Contact wells on a line

(a) A particle on the line has H = −d²/dx² − Σgᵢδ(x − xᵢ) (ħ²/2m = 1), with g = (3, 1/2) at the points 0, 2. Enclose the lowest energy E₀.
(b) As in (a), with g = (3, 3).

Bounds are rounded outwards (lower ones down, upper ones up). Gaps and percentages come from the rounded numbers as printed.

(a) At fixed values v on the wells, the least ∫(ψ′² + κ²ψ²) is κv·Mv. A stretch of length L adds coth κL to M's diagonal at both ends and −1/sinh κL between them, and a half-line adds 1. So E₀ ≥ −κ² exactly when κM − diag g ≥ 0, and as no off-diagonal entry is positive it is enough that κ(Mv)ᵢ ≥ gᵢvᵢ for one positive v. Rational e^κ makes M rational.

κ = ln(9/2) gives (coth, 1/sinh) = (6577/6545, 648/6545) for L = 2. With v = (10, 1),
  (130572/6545) ln(9/2) ≥ 30, as (Mv)₁ = 26244/1309 − 648/6545 = 130572/6545
  (6642/6545) ln(9/2) ≥ 1/2, as (Mv)₂ = −1296/1309 + 13122/6545 = 6642/6545
so E₀ ≥ −ln²(9/2) > −2.263.

κ = ln 4 gives (coth, 1/sinh) = (257/255, 32/255) for L = 2. Then v = (1, 0) has Mv = (512/255, −32/255), and κv·Mv = (512/255) ln 4 < 3 = Σgv². So E₀ ≤ −ln²4 < −1.921.

So −2.263 ≤ E₀ ≤ −1.921, a gap of 15% of |E₀|. Numerically (uncertified) E₀ ≈ −2.2522. On the same scale the lower bound misses it by 0.48%, and the upper by 15%.

(b) κ = ln 5 gives (coth, 1/sinh) = (313/312, 25/312) for L = 2. With v = (1, 1),
  (25/13) ln 5 ≥ 3, as (Mv)₁ = 625/312 − 25/312 = 25/13
  (25/13) ln 5 ≥ 3, as (Mv)₂ = −25/312 + 625/312 = 25/13
so E₀ ≥ −ln²5 > −2.60.

κ = ln(9/2) gives (coth, 1/sinh) = (6577/6545, 648/6545) for L = 2. Then v = (1, 1) has Mv = (162/85, 162/85), and κv·Mv = (162/85 + 162/85) ln(9/2) < 3 + 3 = Σgv². So E₀ ≤ −ln²(9/2) < −2.26.

So −2.60 ≤ E₀ ≤ −2.26, a gap of 14% of |E₀|. Numerically (uncertified) E₀ ≈ −2.451. On the same scale the lower bound misses it by 6.1%, and the upper by 7.8%.